H in a slab of width 2: a lower bound from the local energy, built term by term

An electron moves at distance r from a nucleus of charge 1 fixed at the origin. A hard wall confines it to −1 ≤ z ≤ 1. E is the ground-state energy. In atomic units
  H = −∇²/2 + V, with V = −1/r.
A large variational calculation gives E ≈ 0.30089 (computed). The task is to prove a lower bound without a basis set.

The configurations are |z| ≤ r with −1 ≤ z ≤ 1. The lowest state is unique and has no nodes, so it is a function of r and z that is even in z. With Δ = ∇²,
  |∇r|² = 1, |∇z|² = 1, ∇r·∇z = z/r, Δr = 2/r, Δz = 0.

The local energy of φ = exp(−S) is
  W = Hφ/φ = V + ΔS/2 − |∇S|²/2.
For any state ψ of this form, integration by parts gives ⟨ψ|H − W|ψ⟩ = ∫|∇ψ − ψ∇φ/φ|²/2 ≥ 0, so E ≥ inf W (Barta's inequality). Here S must be finite inside the region. It may have cusps, but no kink across a surface, which would add a delta function to W. W is concave in the coefficients of S, so optimizing them is a convex problem with one constraint for each configuration, and only a few constraints are active. Adding a multiple of f to S changes W at the rate Δf/2 − ∇S·∇f. It can raise the best bound by at most its coefficient times the sum of these rates, weighted by the active constraints' Lagrange multipliers. Limits are for ε → 0⁺. Where W diverges, the constraint is that its leading coefficient is not negative, and the rates are those of that coefficient. The rates use the printed coefficients. Multipliers and optimized values are only computed. The multipliers add up to 1, apart from those where W diverges, and negligible ones are left out. “Proved” means that W ≥ the bound, with its denominators cleared, was verified rigorously for all configurations by Bernstein subdivision. Proved bounds are rounded down, and the gaps and their percentages come from the bounds and E as printed.

Start with S = αr + β ln(1 − z²), for which
  W = (α − 1)/r − α²/2 − β/(1 − z²) + 2αβz²/(r(1 − z²)) − 2(β² + β)z²/(1 − z²)².
With β = −0.4 and α = 1.1, E ≥ −0.25 is proved, which leaves a gap of 0.55 to the computed E.
At the optimum, the active constraints are:
  (1) r = 0.54, z = 0.54 (along +z): multiplier 0.92
  (2) r = 1/ε, z = 0 (far away, at 90° to +z): W → −α²/2 − β, multiplier 0.08
Constraint (1) lies on r = z, where
  W = (α − 1)/z − β/(1 − z²) − 2βz²/(1 − z²)² − (α − 2βz/(1 − z²))²/2.

Each new term comes from a scan of simple ones, with constants sized from the variational wave function. Every candidate in turn is added, with all the coefficients roughly optimized, and one is picked by how much of the gap it closes, with a penalty for a long Δf. The other candidates shown are sampled afterwards, favouring those that gain, but leaving out any that beat it or nearly tie. Pairs of the candidates shown are tried too, though some may be skipped. A pair is kept only if it looks clearly better than those tried that include the term picked and have no tiny coefficient. The search also tries dropping a term that it added earlier, or changing any constant in it. These tries are reported only when they are adopted.

Round 1. About 30 candidates are tried for a term γf, including these:
  f = z⁴, Δf = 12z².
  f = r²/(1 + r), Δf = 6/(1 + r) − 6r/(1 + r)² + 2r²/(1 + r)³.
  f = z⁴/(0.3 + r)², Δf = 12z²/(0.3 + r)² − 20z⁴/(r(0.3 + r)³) + 6z⁴/(0.3 + r)⁴.
  f = z²/(3 + r)², Δf = 2/(3 + r)² − 12z²/(r(3 + r)³) + 6z²/(3 + r)⁴.
With all the coefficients optimized again:
  f | rates at (1), (2) | weighted sum | best γ | bound
  z⁴ | 0.67, 0 | 0.62 | 0.33 | −0.08
  r²/(1 + r) | 0.36, −1.1 | 0.24 | 0.17 | −0.21
  z⁴/(0.3 + r)² | −0.70, 0 | −0.64 | −0.26 | −0.15
  z²/(3 + r)² | −0.11, 0 | −0.10 | −4.9 | 0.14
Keep z²/(3 + r)², so that S = αr + β ln(1 − z²) + γz²/(3 + r)².
With γ = −5, β = −0.97 and α = 1.08, E ≥ 0.134 is proved, which leaves a gap of 0.17.
At the optimum, the active constraints are:
  (1) r = 0.62, z = 0 (at 90° to +z): W = −α²/2 + 50α/31 − β + 2500γ/32761 − 50/31, multiplier 0.8
  (2) r = 0.72, z = 0.72 (along +z): multiplier 0.2
Constraint (1) lies on z = 0, where
  W = (α − 1)/r − α²/2 − β + γ/(3 + r)².

Round 2. About 25 candidates are tried for a term δf, including these:
  f = ln(3 + r² − z²), Δf = 12/(3 + r² − z²)².
  f = z²/(0.3 + r)², Δf = 2/(0.3 + r)² − 12z²/(r(0.3 + r)³) + 6z²/(0.3 + r)⁴.
  f = z²/r, Δf = 2/r − 4z²/r³.
  f = z⁴.
  f = z², Δf = 2.
  f = z⁴/(0.3 + r)².
With all the coefficients optimized again:
  f | rates at (1), (2) | weighted sum | best δ | bound
  ln(3 + r² − z²) | 0.13, 0.67 | 0.24 | 0.20 | 0.180
  z²/(0.3 + r)² | 1.2, −3.1 | 0.34 | 0.020 | 0.141
  z²/r | 1.6, −4.9 | 0.3 | 0.023 | 0.141
  z⁴ | 0, −2.2 | −0.44 | −0.069 | 0.154
  z² | 1, −4.13 | −0.026 | −0.097 | 0.138
  z⁴/(0.3 + r)² | 0, −3.1 | −0.62 | −0.11 | 0.192
Keep z⁴/(0.3 + r)², so that S = αr + β ln(1 − z²) + γz²/(3 + r)² + δz⁴/(0.3 + r)².
With δ = −0.1, γ = −4.7, β = −0.995 and α = 1.1, E ≥ 0.186 is proved, which leaves a gap of 0.11.
At the optimum, the active constraints are:
  (1) r = 0.58, z = 0.33 (at 55° to +z): multiplier 0.66
  (2) r = 0.87, z = 0 (at 90° to +z): multiplier 0.3
  (3) r = 0.84, z = 0.84 (along +z): multiplier 0.04

Round 3. About 25 candidates are tried for a term ηf, including these:
  f = r², Δf = 6. It makes ε²W → −2η² at r = 1/ε, z = 0, so η = 0.
  f = z⁴.
  f = z⁴/(1 + r)², Δf = 12z²/(1 + r)² − 20z⁴/(r(1 + r)³) + 6z⁴/(1 + r)⁴.
  f = ln(3 + r²), Δf = 6/(3 + r²) − 4r²/(3 + r²)².
  f = r²/(1 + r).
  f = z²/(1 + r)², Δf = 2/(1 + r)² − 12z²/(r(1 + r)³) + 6z²/(1 + r)⁴.
With all the coefficients optimized again:
  f | rates at (1), (2), (3) | weighted sum | best η | bound
  z⁴ | 0.493, 0, −10.6 | −0.099 | no gain (meaning under about 1% of what is left to gain)
  z⁴/(1 + r)² | 0.160, 0, −2.95 | −0.012 | no gain
  ln(3 + r²) | 0.35, 0.18, −2.1 | 0.20 | 0.27 | 0.226
  r²/(1 + r) | 0.45, 0.19, −3.4 | 0.22 | 0.18 | 0.223
  z²/(1 + r)² | −0.051, 0.29, −2.0 | −0.027 | −0.81 | 0.194
Keep ln(3 + r²), so that S = αr + β ln(1 − z²) + γz²/(3 + r)² + δz⁴/(0.3 + r)² + η ln(3 + r²).
With η = 0.27, δ = −0.15, γ = −4.4, β = −0.999 and α = 1, E ≥ 0.224 is proved, which leaves a gap of 0.077.
At the optimum, the active constraints are:
  (1) r = 1.7, z = 0 (at 90° to +z): multiplier 0.49
  (2) r = 0.48, z = 0.35 (at 43° to +z): multiplier 0.49
  (3) r = 0.9, z = 0.9 (along +z): multiplier 0.02
  (4) r = ε, z = 0 (at the origin, at 90° to +z): εW → α − 1, multiplier 0.11

Round 4. About 25 candidates are tried for a term ζf, including these:
  f = z²/r.
  f = z²/(1 + r²), Δf = 2/(1 + r²) − 14z²/(1 + r²)² + 8r²z²/(1 + r²)³.
  f = z².
  f = z⁴.
With all the coefficients optimized again:
  f | rates at (1), (2), (3), (4) | weighted sum | best ζ | bound
  z²/r | 0.59, −1.3, −11, 1 | −0.46 | −0.019 | 0.229
  z²/(1 + r²) | 0.26, −0.33, −6.2, 0 | −0.16 | −0.34 | 0.253
  z² | 1, 0.081, −17, 0 | 0.19 | 0.23 | 0.259
  z⁴ | 0, 0.51, −24, 0 | −0.23 | −0.012 | 0.228
Keep z², so that S = αr + β ln(1 − z²) + γz²/(3 + r)² + δz⁴/(0.3 + r)² + η ln(3 + r²) + ζz².
With ζ = 0.2, η = 0.3, δ = −0.16, γ = −7, β = −0.973 and α = 1.005, E ≥ 0.257 is proved, which leaves a gap of 0.044.
At the optimum, the active constraints are:
  (1) r = 0.9, z = 0.33 (at 68° to +z): multiplier 0.88
  (2) r = 0.16, z = 0.04 (at 76° to +z): multiplier 0.08
  (3) r = 0.85, z = 0.85 (along +z): multiplier 0.04

Round 5. About 20 candidates are tried for a term κf, including these:
  f = z²/(0.3 + r), Δf = 2/(0.3 + r) − 6z²/(r(0.3 + r)²) + 2z²/(0.3 + r)³.
  f = z²/r.
  f = ln(1 + r² − z²), Δf = 4/(1 + r² − z²)².
  f = 1/(3 + r + z) + 1/(3 + r − z), Δf = −2/(r(3 + r + z)²) + 4/(3 + r + z)³ + 4z/(r(3 + r + z)³) − 2/(r(3 + r − z)²) + 4/(3 + r − z)³ − 4z/(r(3 + r − z)³).
  f = ln(1 + r²), Δf = 6/(1 + r²) − 4r²/(1 + r²)².
  f = z²/(3 + r²), Δf = 2/(3 + r²) − 14z²/(3 + r²)² + 8r²z²/(3 + r²)³.
With all the coefficients optimized again:
  f | rates at (1), (2), (3) | weighted sum | best κ | bound
  z²/(0.3 + r) | 0.22, 2.0, −6.8 | 0.082 | 0.087 | 0.2628
  z²/r | 0.29, 5.4, −7.8 | 0.38 | 0.0040 | 0.2596
  ln(1 + r² − z²) | −0.38, 1.6, 2 | −0.13 | −0.045 | 0.2627
  1/(3 + r + z) + 1/(3 + r − z) | 0.077, −0.92, 0.45 | 0.012 | 1.5 | 0.2667
  ln(1 + r²) | −0.20, 2.5, −5.3 | −0.19 | −0.050 | 0.2640
  z²/(3 + r²) | 0.068, 0.32, −2.5 | −0.015 | −1.1 | 0.2675
Keep z²/(3 + r²), so that S = αr + β ln(1 − z²) + γz²/(3 + r)² + δz⁴/(0.3 + r)² + η ln(3 + r²) + ζz² + κz²/(3 + r²).
With κ = −1.1, ζ = 0.3, η = 0.33, δ = −0.17, γ = −3.9, β = −0.965 and α = 1.003, E ≥ 0.266 is proved, which leaves a gap of 0.035.

In all, S = 1.003r − 0.965 ln(1 − z²) − 3.9z²/(3 + r)² − 0.17z⁴/(0.3 + r)² + 0.33 ln(3 + r²) + 0.3z² − 1.1z²/(3 + r²)
gives E ≥ 0.266. The gap is 6.3% of the first one. Optimized, all the terms give 0.267, and leaving out one that was added earlier would give:
  without z²/(3 + r)²: 0.256
  without z⁴/(0.3 + r)²: 0.206
  without ln(3 + r²): 0.207
  without z²: 0.231